Temple's inequality by Wick ordering in two dimensions

(a) A particle in two dimensions has H = −∇² + V with V = x⁴/10 − x³y/10 + y⁴ + 4x² (ħ²/2m = 1). E₀ is its lowest energy. Enclose E₀ from the mean and variance of H in a Gaussian.
(b) As in (a), with V = x⁴/10 − x³y/10 + y⁴ + 4x² + y².
(c) As in (a), with V = x⁴/10 − x³y/10 + y⁴ + 4x² + 4y².

Bounds are rounded outwards (lower ones down, upper ones up), and energy variances are rounded up. Gaps and percentages come from the rounded numbers as printed.

(a) The ground state is unchanged by every reversal of coordinates that keeps V; let E₁ be the next such level. With V₀ = 4x² + 4y²,
  V − V₀ = (1/10)(x² − xy/2 − y²/2)² + (39/40)(−xy/39 + y² − 80/39)² + (29/390)(xy − 20/29)² − 120/29
V₀'s first such excited state is the one that grows as x² times its Gaussian, at 2 + 2 + 4 + 4 = 12, so E₁ ≥ 12 − 120/29 > 39/5 = ρ. If E₁ ≥ ρ, then (H − E₀)(H − ρ) ≥ 0, so a state of mean energy η < ρ and variance σ² gives Temple's bounds η − σ²/(ρ − η) ≤ E₀ ≤ η.

If a Gaussian φ² gives x the variance α, the Wick powers :x²: = x² − α, :x³: = x³ − 3αx and :x⁴: = x⁴ − 6αx² + 3α² are orthogonal, with ⟨(:xⁿ:)²⟩ = n!αⁿ. Mixed powers are their products. In them, the constant term of Hφ/φ is η and the rest gives σ².

Take φ = e^(−x² − y²), with variances (1/4, 1/4). Then
  Hφ/φ = x⁴/10 − x³y/10 + y⁴ − 4y² + 4
    = (1/10):x⁴: − (1/10):x³y: + :y⁴: + (3/20):x²: − (3/40):xy: − (5/2):y²: + 513/160
  σ² = (1/10)²(3/32) + (1/10)²(3/128) + (3/32) + (3/20)²(1/8) + (3/40)²(1/16) + (5/2)²(1/8) ≤ 0.88
with 89% of that from :y²:. So η = 513/160 and E₀ ≥ 513/160 − 0.88/(39/5 − 513/160) > 3.014.

Take φ = e^(−x² − 3y²/4), with variances (1/4, 1/3). Then
  Hφ/φ = x⁴/10 − x³y/10 + y⁴ − 9y²/4 + 7/2
    = (1/10):x⁴: − (1/10):x³y: + :y⁴: + (3/20):x²: − (3/40):xy: − (1/4):y²: + 1489/480
  σ² = (1/10)²(3/32) + (1/10)²(1/32) + (8/27) + (3/20)²(1/8) + (3/40)²(1/12) + (1/4)²(2/9) ≤ 0.315
with 94% of that from :y⁴:. So η = 1489/480 and E₀ ≥ 1489/480 − 0.315/(39/5 − 1489/480) > 3.035.

So 3.035 ≤ E₀ ≤ 3.103, a gap of 2.2% of the zero-point energy. Numerically (uncertified) E₀ ≈ 3.0786. On the same scale the lower bounds 3.014 and 3.035 miss it by 2.1% and 1.4%, and the upper bounds 3.207 and 3.103 by 4.2% and 0.79%.

(b) With V₀ = 4x² + 4y²,
  V − V₀ = (1/10)(x² − xy/2 − 5y²/4)² + (27/32)(−2xy/27 + y² − 16/9)² + (119/540)(xy − 60/119)² − 324/119
V₀'s first such excited state is the one that grows as x² times its Gaussian, at 2 + 2 + 4 + 4 = 12, so E₁ ≥ 12 − 324/119 > 46/5 = ρ.

Take φ = e^(−x² − y²), with variances (1/4, 1/4). Then
  Hφ/φ = x⁴/10 − x³y/10 + y⁴ − 3y² + 4
    = (1/10):x⁴: − (1/10):x³y: + :y⁴: + (3/20):x²: − (3/40):xy: − (3/2):y²: + 553/160
  σ² = (1/10)²(3/32) + (1/10)²(3/128) + (3/32) + (3/20)²(1/8) + (3/40)²(1/16) + (3/2)²(1/8) ≤ 0.38
with 74% of that from :y²:. So η = 553/160 and E₀ ≥ 553/160 − 0.38/(46/5 − 553/160) > 3.390.

Take φ = e^(−x² − 5y²/6), with variances (1/4, 3/10). Then
  Hφ/φ = x⁴/10 − x³y/10 + y⁴ − 16y²/9 + 11/3
    = (1/10):x⁴: − (1/10):x³y: + :y⁴: + (3/20):x²: − (3/40):xy: + (1/45):y²: + 8213/2400
  σ² = (1/10)²(3/32) + (1/10)²(9/320) + (243/1250) + (3/20)²(1/8) + (3/40)²(3/40) + (1/45)²(9/50) ≤ 0.199
with 98% of that from :y⁴:. So η = 8213/2400 and E₀ ≥ 8213/2400 − 0.199/(46/5 − 8213/2400) > 3.387.

So 3.390 ≤ E₀ ≤ 3.423, a gap of 0.97% of the zero-point energy. Numerically (uncertified) E₀ ≈ 3.4106. On the same scale the lower bounds 3.390 and 3.387 miss it by 0.60% and 0.69%, and the upper bounds 3.457 and 3.423 by 1.4% and 0.36%.

(c) With V₀ = 4x² + 4y²,
  V − V₀ = (1/10)(x² − xy/2 − 5y²/2)² + (3/8)(y² − xy/3)² + 13x²y²/30
V₀'s first such excited state is the one that grows as x² times its Gaussian, at 2 + 2 + 4 + 4 = 12, so E₁ ≥ 12 = ρ.

Take φ = e^(−x² − 5y²/4), with variances (1/4, 1/5). Then
  Hφ/φ = x⁴/10 − x³y/10 + y⁴ − 9y²/4 + 9/2
    = (1/10):x⁴: − (1/10):x³y: + :y⁴: + (3/20):x²: − (3/40):xy: − (21/20):y²: + 3351/800
  σ² = (1/10)²(3/32) + (1/10)²(3/160) + (24/625) + (3/20)²(1/8) + (3/40)²(1/20) + (21/20)²(2/25) ≤ 0.131
with 67% of that from :y²:. So η = 3351/800 and E₀ ≥ 3351/800 − 0.131/(12 − 3351/800) > 4.1719.

Take φ = e^(−x² − 7y²/6), with variances (1/4, 3/14). Then
  Hφ/φ = x⁴/10 − x³y/10 + y⁴ − 13y²/9 + 13/3
    = (1/10):x⁴: − (1/10):x³y: + :y⁴: + (3/20):x²: − (3/40):xy: − (10/63):y²: + 98321/23520
  σ² = (1/10)²(3/32) + (1/10)²(9/448) + (243/4802) + (3/20)²(1/8) + (3/40)²(3/56) + (10/63)²(9/98) ≤ 0.0572
with 88% of that from :y⁴:. So η = 98321/23520 and E₀ ≥ 98321/23520 − 0.0572/(12 − 98321/23520) > 4.1729.

So 4.1729 ≤ E₀ ≤ 4.1804, a gap of 0.18% of the zero-point energy. Numerically (uncertified) E₀ ≈ 4.17714. On the same scale the lower bounds 4.1719 and 4.1729 miss it by 0.13% and 0.10%, and the upper bounds 4.1888 and 4.1804 by 0.28% and 0.078%.